# Selected configuration interaction with a rigorous bound on everything left out: 3 electrons in 4 orbitals of the radical cation of fluoroacetylene

C₂HF⁺, the radical cation of fluoroacetylene (SMILES C#CF, with its heavy atoms numbered from the left). Bond lengths in Å: C1–C2 1.24; C2–F 1.22. We keep 3 electrons in 4 localized ROHF/cc-pVDZ orbitals of the doublet, and freeze the other 18. Filled in the mean field: 1 = σ(C2–F). Half filled: 2 = π(C1–C2). Empty: 3 = σ*(C2–F), 4 = π*(C1–C2). The exchange integrals (pq|pq) listed below are rounded up, to keep the repulsion positive.

H = Σ h_pq E_pq + ½ Σ (pq|rs) (E_pq E_rs − δ_qr E_ps), where E_pq = a†_p↑ a_q↑ + a†_p↓ a_q↓. It is defined by these rounded integrals, in units of 5 millihartree, with h_pq = h_qp and (pq|rs) = (qp|rs) = (rs|pq). Any others are zero.
h11 = −614, h22 = −306, h33 = −302, h44 = −258, h13 = 20, h24 = 54
(11|11) = 195, (11|22) = 74, (11|33) = 158, (11|44) = 87, (22|22) = 99, (22|33) = 78, (22|44) = 97, (33|33) = 142, (33|44) = 90, (44|44) = 102
(12|12) = 2, (13|13) = 39, (14|14) = 4, (23|23) = 4, (24|24) = 28, (34|34) = 8
(11|13) = −28, (11|24) = −28, (22|13) = 9, (22|24) = 4, (33|13) = −14, (33|24) = −27, (44|13) = 11, (44|24) = −2
(12|14) = −2, (12|23) = 1, (12|34) = −2, (13|24) = −2, (14|23) = −2, (14|34) = 4, (23|34) = −5

Proved bounds are rounded outwards, and the gaps between them come from the printed numbers. Means, estimates and other approximate numbers below are rounded one at a time, so a list of them can miss its exact total in the last digit, and one that shows as zero may just be small.

Let E be the lowest energy of 3 electrons with total spin 1/2. Diagonalizing H among a few configurations gives an upper bound, and second-order perturbation theory estimates what the others add. The aim is to turn that estimate into a lower bound, without using any matrix element between two of the others. Write n1 = E_11, T12 = E_12 + E_21 and so on.

## A cheap bound that depends only on the occupations

Let δn = n − (2, 1, 0, 0), and let X_pq be δn_p for p = q and T_pq for p < q. Let W = ½ Σ (pq|rs) X_pq X_rs, summed over p ≤ q and r ≤ s. Then H − W is a one-electron operator, which is h plus the mean field's Hartree potential, less its Hartree energy and the self-interaction ½ Σ (pr|rq) E_pq:
H − W = −1253 − 270 δn1 − 125.5 δn2 − 4.5 δn3 − 58 δn4 − 8.5 T13 + 4.5 T24
Completing the square on each T in W leaves a screened repulsion between the δn alone. Rounded, with its diagonal lowered until an exact Cholesky factorization shows that W − W′ is a sum of squares, it is
W′ = 71.5 δn1² + 47.5 δn2² + 54 δn3² + 49 δn4² + 85 δn1 δn2 + 119 δn1 δn3 + 93 δn1 δn4 + 86 δn2 δn3 + 95 δn2 δn4 + 93 δn3 δn4
Squaring a_p ± a_q and its adjoint shows that ±T_pq is at most n_p + n_q, at most 4 − n_p − n_q, and so at most 2. Bound each T in H − W by the first of these if the mean field puts fewer than two electrons in p and q, by the second if it puts more, and otherwise by 2. Then H ≥ M, where
M = −1274.5 − 270 δn1 − 130 δn2 − 4.5 δn3 − 62.5 δn4 + W′

From here on, write the occupations in a row, and measure energies from that of the mean-field determinant 2100, which is −1193. M is −81.5 there, so it is a poor bound by itself. But it is positive for most occupations, and only two of the 16 ways to occupy the orbitals with this spin have M ≤ 0:
2100: −81.5, 2001: −12.5

## Completing the square on the coupling

Let P project on some chosen occupations, with all their spin couplings, and Q on the rest. Take an energy L below the M of all the rest, and let D = Q (M − L) Q and C = Q H P. Then
H − L = (D + C)† D⁻¹ (D + C) + Q (H − M) Q + [P (H − L) P − C† D⁻¹ C].
The first two terms are nonnegative, so E ≥ L whenever the small matrix in brackets is. That matrix is second-order perturbation theory, with M in its denominators in place of the true energies. In each round below, the matrix in brackets was checked to be positive in exact arithmetic, and the upper bound, which is the lowest eigenvalue of PHP rounded up, was checked too. We stop if the two bounds differ by less than 1 millihartree plus 12% of the upper bound's size. Start with P as the occupations just listed.

## Round 1

P has two states. The upper bound is 0.00, and the highest L that works is −3.27. The lowest eigenvector x of the matrix in brackets has its main weights of about 1.00 on 2100.
For the main occupations outside P, the table shows the length v of the part of Hx that has them, the mean energy H̄ of that part, and how much it lowers the energy of x in perturbation theory and in the bound. The table has up to ten of them, those for which its last column is largest.

| occupations | v | H̄ | M | v²/(H̄ − L) | v²/(M − L) |
| --- | --- | --- | --- | --- | --- |
| 1110 | 1.42 | 264.5 | 190.5 | 0.01 | 0.01 |
| 1011 | 2.83 | 340.5 | 258.5 | 0.02 | 0.03 |
| 0201 | 2.00 | 588.0 | 387.5 | 0.01 | 0.01 |
| 0120 | 39.00 | 577.0 | 475.5 | 2.62 | 3.18 |
| 0102 | 4.00 | 639.0 | 443.5 | 0.02 | 0.04 |
| 0021 | 0.02 | 645.0 | 542.5 | 0.00 | 0.00 |

Summed over everything outside P, with unrounded values, the energy of x is lowered by about 2.68 in perturbation theory and by 3.26 in the bound.
In the table, the difference is largest for 0120, so move that into P.

## Round 2

P has three states. The upper bound is −2.62, and the highest L that works is −2.71. The lowest eigenvector x of the matrix in brackets has its main weights of about 1.00 on 2100.

Summed over everything outside P, with unrounded values, the energy of x is lowered by about 0.06 in perturbation theory and by 0.08 in the bound.
The two bounds are now close, so stop here.

## Result

So −1195.71 ≤ E ≤ −1195.62 is proved for this Hamiltonian. The window is 0.09 wide (about 0.45 millihartree), against the 2.62 by which the upper bound lies below the mean-field determinant. Diagonalizing in floating point gives E ≈ −1195.68, which isn't part of the proof.

# The same method for 3 electrons in 4 orbitals of the radical cation of fluoroacetylene with its C2–F bond stretched to 1.40 Å

C₂HF⁺, the radical cation of fluoroacetylene (SMILES C#CF, with its heavy atoms numbered from the left), with its C2–F bond stretched from 1.22 to 1.40 Å. Bond lengths in Å: C1–C2 1.24. We keep 3 electrons in 4 localized ROHF/cc-pVDZ orbitals of the doublet, and freeze the other 18. Filled in the mean field: 1 = σ(C2–F). Half filled: 2 = π(C1–C2). Empty: 3 = σ*(C2–F), 4 = π*(C1–C2). The exchange integrals (pq|pq) listed below are rounded up, to keep the repulsion positive.

H = Σ h_pq E_pq + ½ Σ (pq|rs) (E_pq E_rs − δ_qr E_ps), where E_pq = a†_p↑ a_q↑ + a†_p↓ a_q↓. It is defined by these rounded integrals, in units of 5 millihartree, with h_pq = h_qp and (pq|rs) = (qp|rs) = (rs|pq). Any others are zero.
h11 = −522, h22 = −305, h33 = −317, h44 = −248, h13 = 9, h24 = 48
(11|11) = 170, (11|22) = 71, (11|33) = 148, (11|44) = 79, (22|22) = 100, (22|33) = 76, (22|44) = 98, (33|33) = 140, (33|44) = 83, (44|44) = 102
(12|12) = 2, (13|13) = 42, (14|14) = 4, (23|23) = 4, (24|24) = 29, (34|34) = 7
(11|13) = −22, (11|24) = −25, (22|13) = 13, (22|24) = 2, (33|13) = −12, (33|24) = −25, (44|13) = 15, (44|24) = −1
(12|14) = −2, (12|23) = 2, (12|34) = −3, (13|24) = −5, (14|23) = −3, (14|34) = 4, (23|34) = −4

Let E be the lowest energy of 3 electrons with total spin 1/2.

## A cheap bound that depends only on the occupations

Let δn = n − (2, 1, 0, 0), and let X_pq be δn_p for p = q and T_pq for p < q. Let W = ½ Σ (pq|rs) X_pq X_rs, summed over p ≤ q and r ≤ s. Then H − W is a one-electron operator, which is h plus the mean field's Hartree potential, less its Hartree energy and the self-interaction ½ Σ (pr|rq) E_pq:
H − W = −1102.5 − 220 δn1 − 130.5 δn2 − 41.5 δn3 − 63 δn4 − 8 T13 + 2.5 T24
Completing the square on each T in W leaves a screened repulsion between the δn alone. Rounded, with its diagonal lowered until an exact Cholesky factorization shows that W − W′ is a sum of squares, it is
W′ = 65 δn1² + 47 δn2² + 55 δn3² + 47.5 δn4² + 81 δn1 δn2 + 116 δn1 δn3 + 88 δn1 δn4 + 83 δn2 δn3 + 93 δn2 δn4 + 88 δn3 δn4
Squaring a_p ± a_q and its adjoint shows that ±T_pq is at most n_p + n_q, at most 4 − n_p − n_q, and so at most 2. Bound each T in H − W by the first of these if the mean field puts fewer than two electrons in p and q, by the second if it puts more, and otherwise by 2. Then H ≥ M, where
M = −1121 − 220 δn1 − 133 δn2 − 41.5 δn3 − 65.5 δn4 + W′

From here on, write the occupations in a row, and measure energies from that of the mean-field determinant 2100, which is −1039. M is −82 there, so it is a poor bound by itself. But it is positive for most occupations, and only two of the 16 ways to occupy the orbitals with this spin have M ≤ 0:
2100: −82, 2001: −13

## Completing the square on the coupling

In each round below, the matrix in brackets was checked to be positive in exact arithmetic, and the upper bound, which is the lowest eigenvalue of PHP rounded up, was checked too. Start with P as the occupations just listed.

## Round 1

P has two states. The upper bound is 0.00, and the highest L that works is −6.30. The lowest eigenvector x of the matrix in brackets has its main weights of about 1.00 on 2100.

| occupations | v | H̄ | M | v²/(H̄ − L) | v²/(M − L) |
| --- | --- | --- | --- | --- | --- |
| 1110 | 2.83 | 168.8 | 100.5 | 0.05 | 0.07 |
| 1011 | 6.17 | 275.0 | 167.5 | 0.14 | 0.22 |
| 0201 | 2.00 | 448.0 | 269 | 0.01 | 0.01 |
| 0120 | 42.00 | 388.0 | 291 | 4.47 | 5.93 |
| 0102 | 4.00 | 507.0 | 325 | 0.03 | 0.05 |
| 0021 | 0.05 | 456.0 | 356 | 0.00 | 0.00 |

Summed over everything outside P, with unrounded values, the energy of x is lowered by about 4.69 in perturbation theory and by 6.29 in the bound.
In the table, the difference is largest for 0120, so move that into P.

## Round 2

P has three states. The upper bound is −4.49, and the highest L that works is −4.89. The lowest eigenvector x of the matrix in brackets has its main weights of about 0.99 on 2100.

Summed over everything outside P, with unrounded values, the energy of x is lowered by about 0.23 in perturbation theory and by 0.39 in the bound.
The two bounds are now close, so stop here.

## Result

So −1043.89 ≤ E ≤ −1043.49 is proved for this Hamiltonian. The window is 0.40 wide (about 2.0 millihartree), against the 4.49 by which the upper bound lies below the mean-field determinant. Diagonalizing in floating point gives E ≈ −1043.74, which isn't part of the proof.

# The same method for 3 electrons in 4 orbitals of the radical cation of fluoroacetylene with its C2–F bond stretched to 1.85 Å

C₂HF⁺, the radical cation of fluoroacetylene (SMILES C#CF, with its heavy atoms numbered from the left), with its C2–F bond stretched from 1.22 to 1.85 Å. Bond lengths in Å: C1–C2 1.24. We keep 3 electrons in 4 localized ROHF/cc-pVDZ orbitals of the doublet, and freeze the other 18. Filled in the mean field: 1 = σ(C2–F). Half filled: 2 = π(C1–C2). Empty: 3 = σ*(C2–F), 4 = π*(C1–C2). The exchange integrals (pq|pq) listed below are rounded up, to keep the repulsion positive.

H = Σ h_pq E_pq + ½ Σ (pq|rs) (E_pq E_rs − δ_qr E_ps), where E_pq = a†_p↑ a_q↑ + a†_p↓ a_q↓. It is defined by these rounded integrals, in millihartree, with h_pq = h_qp and (pq|rs) = (qp|rs) = (rs|pq). Any others are zero.
h11 = −1911, h22 = −1482, h33 = −1554, h44 = −1156, h13 = −57, h24 = 187
(11|11) = 613, (11|22) = 330, (11|33) = 611, (11|44) = 350, (22|22) = 510, (22|33) = 333, (22|44) = 497, (33|33) = 643, (33|44) = 351, (44|44) = 513
(12|12) = 13, (13|13) = 228, (14|14) = 24, (23|23) = 13, (24|24) = 144, (34|34) = 24
(11|13) = −38, (11|24) = −101, (22|13) = 101, (22|24) = −3, (33|13) = −74, (33|24) = −102, (44|13) = 109
(12|14) = −16, (12|23) = 12, (12|34) = −16, (13|24) = −42, (14|23) = −15, (14|34) = 23, (23|34) = −16

Let E be the lowest energy of 3 electrons with total spin 1/2.

## A cheap bound that depends only on the occupations

Let δn = n − (2, 1, 0, 0), and let X_pq be δn_p for p = q and T_pq for p < q. Let W = ½ Σ (pq|rs) X_pq X_rs, summed over p ≤ q and r ≤ s. Then H − W is a one-electron operator, which is h plus the mean field's Hartree potential, less its Hartree energy and the self-interaction ½ Σ (pr|rq) E_pq:
H − W = −4381 − 794 δn1 − 652 δn2 − 453 δn3 − 311.5 δn4 + 6.5 T13 − 0.5 T24
Completing the square on each T in W leaves a screened repulsion between the δn alone. Rounded, with its diagonal lowered until an exact Cholesky factorization shows that W − W′ is a sum of squares, it is
W′ = 260 δn1² + 231 δn2² + 260 δn3² + 228.5 δn4² + 359 δn1 δn2 + 507 δn1 δn3 + 384 δn1 δn4 + 379 δn2 δn3 + 446 δn2 δn4 + 403 δn3 δn4
Squaring a_p ± a_q and its adjoint shows that ±T_pq is at most n_p + n_q, at most 4 − n_p − n_q, and so at most 2. Bound each T in H − W by the first of these if the mean field puts fewer than two electrons in p and q, by the second if it puts more, and otherwise by 2. Then H ≥ M, where
M = −4394.5 − 794 δn1 − 652.5 δn2 − 453 δn3 − 312 δn4 + W′

From here on, write the occupations in a row, and measure energies from that of the mean-field determinant 2100, which is −4044. M is −350.5 there, so it is a poor bound by itself. But it is positive for most occupations, and only three of the 16 ways to occupy the orbitals with this spin have M ≤ 0:
2100: −350.5, 2010: −39, 1200: −77

## Completing the square on the coupling

In each round below, the matrix in brackets was checked to be positive in exact arithmetic, and the upper bound, which is the lowest eigenvalue of PHP rounded up, was checked too. Start with P as the occupations just listed.

## Round 1

P has three states. The upper bound is 0.0, and the highest L that works is −113.2. The lowest eigenvector x of the matrix in brackets has its main weights of about 1.00 on 2100.

| occupations | v | H̄ | M | v²/(H̄ − L) | v²/(M − L) |
| --- | --- | --- | --- | --- | --- |
| 2001 | 1.0 | 355 | 3.5 | 0.0 | 0.0 |
| 1110 | 14.7 | 156 | 3.5 | 0.8 | 1.9 |
| 1011 | 52.1 | 888 | 356.5 | 2.7 | 5.8 |
| 0201 | 16.0 | 1284 | 732.5 | 0.2 | 0.3 |
| 0120 | 228.0 | 750 | 383.5 | 60.2 | 104.7 |
| 0102 | 24.0 | 1613 | 1031.5 | 0.3 | 0.5 |

Summed over everything outside P, with unrounded values, the energy of x is lowered by about 64.3 in perturbation theory and by 113.1 in the bound.
In the table, the difference is largest for 0120, so move that into P.

## Round 2

P has four states. The upper bound is −63.8, and the highest L that works is −74.9. The lowest eigenvector x of the matrix in brackets has its main weights of about 0.92 on 2100 and 0.08 on 0120.

| occupations | v | H̄ | M | v²/(H̄ − L) | v²/(M − L) |
| --- | --- | --- | --- | --- | --- |
| 2001 | 1.0 | 355 | 3.5 | 0.0 | 0.0 |
| 1110 | 23.0 | 317 | 3.5 | 1.3 | 6.7 |
| 1011 | 40.7 | 808 | 356.5 | 1.9 | 3.8 |
| 0201 | 10.9 | 1284 | 732.5 | 0.1 | 0.1 |
| 0102 | 16.4 | 1613 | 1031.5 | 0.2 | 0.2 |
| 0021 | 0.3 | 1101 | 735.5 | 0.0 | 0.0 |

Summed over everything outside P, with unrounded values, the energy of x is lowered by about 3.5 in perturbation theory and by 11.0 in the bound.
In the table, the difference is largest for 1110 and 1011, so move those into P.

## Round 3

P has eight states. The upper bound is −67.4, and the highest L that works is −68.3. The lowest eigenvector x of the matrix in brackets has its main weights of about 0.92 on 2100 and 0.07 on 0120.

Summed over everything outside P, with unrounded values, the energy of x is lowered by about 0.3 in perturbation theory and by 0.7 in the bound.
The two bounds are now close, so stop here.

## Result

So −4112.3 ≤ E ≤ −4111.4 is proved for this Hamiltonian. The window is 0.9 millihartree wide, against the 67.4 by which the upper bound lies below the mean-field determinant. Diagonalizing in floating point gives E ≈ −4111.8, which isn't part of the proof.

# The same method for 6 electrons in 5 orbitals of methyloxirane with its C2–O bond stretched to 2.00 Å

Methyloxirane (C₃H₆O, SMILES CC1CO1, with its heavy atoms numbered from the left), with its C2–O bond stretched from 1.40 to 2.00 Å. Bond lengths in Å: C2–H8 1.08. We keep 6 electrons in 5 localized RHF/6-31G* orbitals, and freeze the other 26. Filled in the mean field: 1 = s(O), 2 = σ(C2–H8), 3 = p(C2) + p(O). Empty: 4 = σ*(C2–O), 5 = σ*(C2–H8). The exchange integrals (pq|pq) listed below are rounded up, to keep the repulsion positive.

H = Σ h_pq E_pq + ½ Σ (pq|rs) (E_pq E_rs − δ_qr E_ps), where E_pq = a†_p↑ a_q↑ + a†_p↓ a_q↓. It is defined by these rounded integrals, in units of 5 millihartree, with h_pq = h_qp and (pq|rs) = (qp|rs) = (rs|pq). Any others are zero.
h11 = −668, h22 = −486, h33 = −546, h44 = −421, h55 = −295, h12 = −1, h13 = −11, h14 = 6, h23 = 9, h24 = −18, h25 = −21, h34 = −49, h35 = 2, h45 = −8
(11|11) = 171, (11|22) = 44, (11|33) = 123, (11|44) = 75, (11|55) = 43, (22|22) = 143, (22|33) = 54, (22|44) = 92, (22|55) = 130, (33|33) = 121, (33|44) = 81, (33|55) = 52, (44|44) = 110, (44|55) = 90, (55|55) = 130
(12|12) = 1, (13|13) = 18, (14|14) = 7, (23|23) = 2, (24|24) = 8, (25|25) = 32, (34|34) = 20, (35|35) = 1, (45|45) = 6
(11|12) = 1, (11|13) = −2, (11|14) = 2, (11|23) = −1, (11|24) = 4, (11|25) = 3, (11|34) = 34, (11|45) = 2, (22|12) = −2, (22|13) = −3, (22|14) = −4, (22|24) = 1, (22|25) = 3, (22|34) = −18, (22|45) = 1, (33|13) = 4, (33|14) = 1, (33|23) = −1, (33|24) = 4, (33|25) = 6, (33|34) = 24, (33|45) = 2, (44|13) = −2, (44|14) = −5, (44|23) = −1, (44|24) = 3, (44|25) = 21, (44|34) = −10, (44|35) = −1, (44|45) = 1, (55|12) = −1, (55|13) = −3, (55|14) = −4, (55|24) = 1, (55|25) = −2, (55|34) = −17
(13|14) = 10, (13|23) = 1, (13|24) = −1, (13|34) = 3, (14|25) = −1, (14|34) = 3, (23|24) = −3, (23|35) = 1, (23|45) = −2, (24|35) = −2, (24|45) = 5, (25|34) = −6, (25|45) = −1, (35|45) = −2

Let E be the lowest energy of 6 electrons with total spin 0.

## A cheap bound that depends only on the occupations

Let δn = n − (2, 2, 2, 0, 0), and let X_pq be δn_p for p = q and T_pq for p < q. Let W = ½ Σ (pq|rs) X_pq X_rs, summed over p ≤ q and r ≤ s. Then H − W is a one-electron operator, which is h plus the mean field's Hartree potential, less its Hartree energy and the self-interaction ½ Σ (pr|rq) E_pq:
H − W = −2191 − 90.5 δn1 − 97 δn2 − 31 δn3 − 0.5 δn4 + 70.5 δn5 − 3 T12 − 15.5 T13 + 4 T14 + 5.5 T23 − 1.5 T24 − 0.5 T25 + 21.5 T34 + 2 T35 + 1.5 T45
Completing the square on each T in W leaves a screened repulsion between the δn alone. Rounded, with its diagonal lowered until an exact Cholesky factorization shows that W − W′ is a sum of squares, it is
W′ = 48 δn1² + 59.5 δn2² + 35 δn3² + 41.5 δn4² + 54.5 δn5² + 77 δn1 δn2 + 74 δn1 δn3 + 85 δn1 δn4 + 76 δn1 δn5 + 72 δn2 δn3 + 81 δn2 δn4 + 110 δn2 δn5 + 76 δn3 δn4 + 71 δn3 δn5 + 81 δn4 δn5
Squaring a_p ± a_q and its adjoint shows that ±T_pq is at most n_p + n_q, at most 4 − n_p − n_q, and so at most 2. Bound each T in H − W by the first of these if the mean field puts fewer than two electrons in p and q, by the second if it puts more, and otherwise by 2. Then H ≥ M, where
M = −2250 − 72 δn1 − 88.5 δn2 − 10 δn3 − 2 δn4 + 69 δn5 + W′

From here on, write the occupations in a row, and measure energies from that of the mean-field determinant 22200, which is −2123. M is −127 there, so it is a poor bound by itself. But it is positive for most occupations, and only nine of the 45 ways to occupy the orbitals with this spin have M ≤ 0:
22200: −127, 22110: −118.5, 22101: −29.5, 22020: −109, 22011: −17, 21210: −20.5, 21120: −14, 12210: −52.5, 12120: −48

## Completing the square on the coupling

In each round below, the matrix in brackets was checked to be positive in exact arithmetic, and the upper bound, which is the lowest eigenvalue of PHP rounded up, was checked too. Start with P as the occupations just listed.

## Round 1

P has nine states. The upper bound is −2.24, and the highest L that works is −10.76. The lowest eigenvector x of the matrix in brackets has its main weights of about 0.98 on 22200.

| occupations | v | H̄ | M | v²/(H̄ − L) | v²/(M − L) |
| --- | --- | --- | --- | --- | --- |
| 22002 | 0.63 | 471.0 | 105 | 0.00 | 0.00 |
| 21111 | 11.57 | 284.2 | 44 | 0.45 | 2.44 |
| 21021 | 2.53 | 416.0 | 54.5 | 0.01 | 0.10 |
| 20220 | 7.30 | 281.0 | 126 | 0.18 | 0.39 |
| 20202 | 31.62 | 361.0 | 204 | 2.69 | 4.66 |
| 20112 | 3.47 | 452.0 | 214.5 | 0.03 | 0.05 |
| 20022 | 3.28 | 572.0 | 226 | 0.02 | 0.05 |
| 11220 | 0.51 | 248.0 | 48 | 0.00 | 0.00 |
| 11211 | 1.82 | 366.4 | 110 | 0.01 | 0.03 |
| 02220 | 6.86 | 439.0 | 31 | 0.10 | 1.13 |

Summed over everything outside P, with unrounded values, the energy of x is lowered by about 3.50 in perturbation theory and by 8.86 in the bound.
In the table, the difference is largest for 21111, 20202 and 02220, so move those into P.

## Round 2

P has 13 states. The upper bound is −5.42, and the highest L that works is −6.44. The lowest eigenvector x of the matrix in brackets has its main weights of about 0.97 on 22200 and 0.02 on 22020.

| occupations | v | H̄ | M | v²/(H̄ − L) | v²/(M − L) |
| --- | --- | --- | --- | --- | --- |
| 21102 | 0.84 | 340.0 | 132 | 0.00 | 0.01 |
| 21021 | 5.91 | 416.0 | 54.5 | 0.08 | 0.57 |
| 20220 | 7.07 | 281.0 | 126 | 0.17 | 0.38 |
| 20112 | 1.89 | 452.0 | 214.5 | 0.01 | 0.02 |
| 20022 | 6.19 | 572.0 | 226 | 0.07 | 0.16 |
| 12201 | 0.32 | 261.0 | 40.5 | 0.00 | 0.00 |
| 11220 | 0.54 | 248.0 | 48 | 0.00 | 0.01 |
| 11211 | 0.61 | 333.8 | 110 | 0.00 | 0.00 |
| 01221 | 1.24 | 644.0 | 194.5 | 0.00 | 0.01 |
| 00222 | 1.02 | 798.0 | 366 | 0.00 | 0.00 |

Summed over everything outside P, with unrounded values, the energy of x is lowered by about 0.34 in perturbation theory and by 1.17 in the bound.
In the table, the difference is largest for 21021, 20220 and 20022, so move those into P.

## Round 3

P has 16 states. The upper bound is −5.69, and the highest L that works is −5.77. The lowest eigenvector x of the matrix in brackets has its main weights of about 0.97 on 22200.

Summed over everything outside P, with unrounded values, the energy of x is lowered by about 0.03 in perturbation theory and by 0.07 in the bound.
The two bounds are now close, so stop here.

## Result

So −2128.77 ≤ E ≤ −2128.69 is proved for this Hamiltonian. The window is 0.08 wide (about 0.40 millihartree), against the 5.69 by which the upper bound lies below the mean-field determinant. Diagonalizing in floating point gives E ≈ −2128.72, which isn't part of the proof.